Lowest energy at 3 flux quanta per cell in a hexagonal lattice with plane group p31m

A spinless charge in the infinite plane has H = (−i∇ − A)² + V, with

V = 0.05 C₁ − 0.05 C₂ − 0.05 C₃ + 0.05 C₄
C₁ = cos x + cos y + cos(x − y)
C₂ = cos(2x − y) + cos(x − 2y) + cos(x + y)
C₃ = sin(2x − y) − sin(x − 2y) − sin(x + y)
C₄ = cos 2x + cos 2y + cos(2x − 2y)

The coordinates are the phases bᵢ·r of the cell's reciprocal basis, so ∇² = ∂x² + ∂x∂y + ∂y², with energies in units of ħ²b₁²/2m. Reciprocal vectors G = (h, j) have integer entries, and |G|² = h² + hj + j². Lengths are in units of 1/b₁. The field B = curl A is uniform, and B times the cell's area is 2π × 3. Bound the bottom E₀ of the spectrum.

Bounds are rounded outwards (lower ones down, upper ones up) unless marked ≈, and the factors exp(−X/2) and √(1 − exp(−X)) below are rounded up. Percentages come from the printed numbers.

The cell's area is 4π²/√0.75, so B ≈ 0.41349667, and without V the Landau levels are (2n + 1)B. Term by term V ≥ −(0.05×3 + 0.05×3 + 0.05×3 + 0.05×3) = −0.6, and subdividing the cell proves V ≥ v = −0.301. Hence E₀ ≥ B + v ≥ 0.1124. By the diamagnetic inequality, E₀ is also at least its value with no field, which plane waves put above −0.0074. To mix the two, let K = (−i∇ − A)² ≥ B and write H = 0.9K + (0.1K + V). The bracket is at least the bottom of −0.1∇² + V, which plane waves put above −0.0740. So E₀ ≥ 0.9B − 0.0740 ≥ 0.2981, better than either.

Let P project on the lowest Landau level. It turns a wave exp(iG·r) into exp(−X/2) times a unitary, with X = |G|²/2B. These are the waves of V and V²:

wave | G² | sum of coefficients' sizes ≤ | X | exp(−X/2) ≤
C₁ | 1 | 3 | 1.21 | 0.547
C₂ | 3 | 3 | 3.628 | 0.164
C₃ | 3 | 3 | 3.628 | 0.164
C₄ | 4 | 3 | 4.837 | 0.090
C₅ = cos(3x − 2y) + cos(3x − y) + cos(2x − 3y) + cos(2x + y) + cos(x − 3y) + cos(x + 2y) | 7 | 6 | 8.46 | 0.015
C₇ = cos 3x + cos 3y + cos(3x − 3y) | 9 | 3 | 10.9 | 0.005
C₈ = cos(4x − 2y) + cos(2x − 4y) + cos(2x + 2y) | 12 | 3 | 14.5 | 0.001
C₉ = sin(4x − 2y) − sin(2x − 4y) − sin(2x + 2y) | 12 | 3 | 14.5 | 0.001
C₁₀ = cos(4x − 3y) + cos(4x − y) + cos(3x − 4y) + cos(3x + y) + cos(x − 4y) + cos(x + 3y) | 13 | 6 | 15.7 | 0.001
C₁₁ = sin(4x − 3y) + sin(4x − y) − sin(3x − 4y) − sin(3x + y) − sin(x − 4y) − sin(x + 3y) | 13 | 6 | 15.7 | 0.001
C₁₂ = cos 4x + cos 4y + cos(4x − 4y) | 16 | 3 | 19.3 | 0.001

So ‖PVP‖ ≤ 0.15×0.547 + 0.15×0.164 + 0.15×0.164 + 0.15×0.09 = 0.14475. Each wave leaks out of the level with amplitude √(1 − exp(−X)), so the squared coupling to higher levels is at most (0.15×0.838 + 0.15×0.987 + 0.15×0.987 + 0.15×0.997)² ≤ 0.3265. It's also at most ‖PV²P‖, and
V² = 0.015 − 0.005 C₁ + 0.0075 C₂ − 0.005 C₃ − 0.00125 C₄ − 0.0025 C₅ + 0.0075 C₇ + 0.0025 C₈ + 0.0025 C₉ − 0.0025 C₁₀ − 0.0025 C₁₁ + 0.00125 C₁₂
makes that at most 0.015 + 0.015×0.547 + 0.0225×0.164 + 0.015×0.164 + 0.00375×0.09 + 0.015×0.015 + 0.0225×0.005 + 0.0075×0.001 + 0.0075×0.001 + 0.015×0.001 + 0.015×0.001 + 0.00375×0.001 ≤ 0.0301. The two blocks of H are at least B − 0.14475 ≥ 0.26874 and 3B + v ≥ 0.93949. The 2×2 matrix with that diagonal and squared coupling 0.0301 gives E₀ ≥ 0.2265, which is no improvement. From above, the level's Gaussian state damps each wave by exp(−X). Centred at (2/3, 4/3)π, where C₁ ≈ −1.50, C₂ ≈ 3.00, C₃ ≈ 0 and C₄ ≈ −1.50, it gives E₀ ≤ 0.3866.

The unitaries for (1, 0) and (0, 1) commute up to exp(±2πi × 1/3), so they reduce to 3×3 clock and shift matrices, times phases exp(iθ₁) and exp(iθ₂). Now let P keep N levels. At each θ, Ritz's method gives an upper bound. Any E < (2N + 1)B + v is a lower one if no eigenvalue falls below it on subtracting [PV²P − (PVP)²]/[(2N + 1)B + v − E] (Schur). The best state's energy is stationary in θ, so a grid of half-spacing δ misses it by at most ½Σ|V(G)|(|h| + |j|)²δ² ≈ 1.53δ², an allowance that the lower bounds include.

N | (2N + 1)B + v | E₀ ≥ | E₀ ≤ | width/(B − E₀) | allowance for θ | time
1 | 0.94 | 0.3329 | 0.3610 | 48% | 0.00057 | 0.4 s
2 | 1.77 | 0.3491 | 0.3603 | 19% | 6.4×10⁻⁵ | 0.9 s
4 | 3.42 | 0.3543 | 0.3562 | 3.2% | 7.1×10⁻⁶ | 1.4 s
8 | 6.73 | 0.355016 | 0.355059 | 0.074% | 7.1×10⁻⁶ | 2.3 s
20 | 16.65 | 0.3550258 | 0.3550330 | 0.012% | 7.1×10⁻⁶ | 7.1 s

So 0.3550258 ≤ E₀ ≤ 0.3550330, and the lattice lowers the energy by between 0.0584636 and 0.0584709. The lowest level's upper bound alone finds 90% of the proved 0.0584636. At other fields:

flux quanta | B | E₀ | B − E₀
0 | 0 | [−0.0074, −0.0073] | [0.0073, 0.0074]
2 | 0.27566 | [0.2319, 0.2321] | [0.0435, 0.0438]
3 | 0.41349667 | [0.3550258, 0.3550330] | [0.0584636, 0.0584709]
6 | 0.82699 | [0.7328, 0.7330] | [0.0939, 0.0942]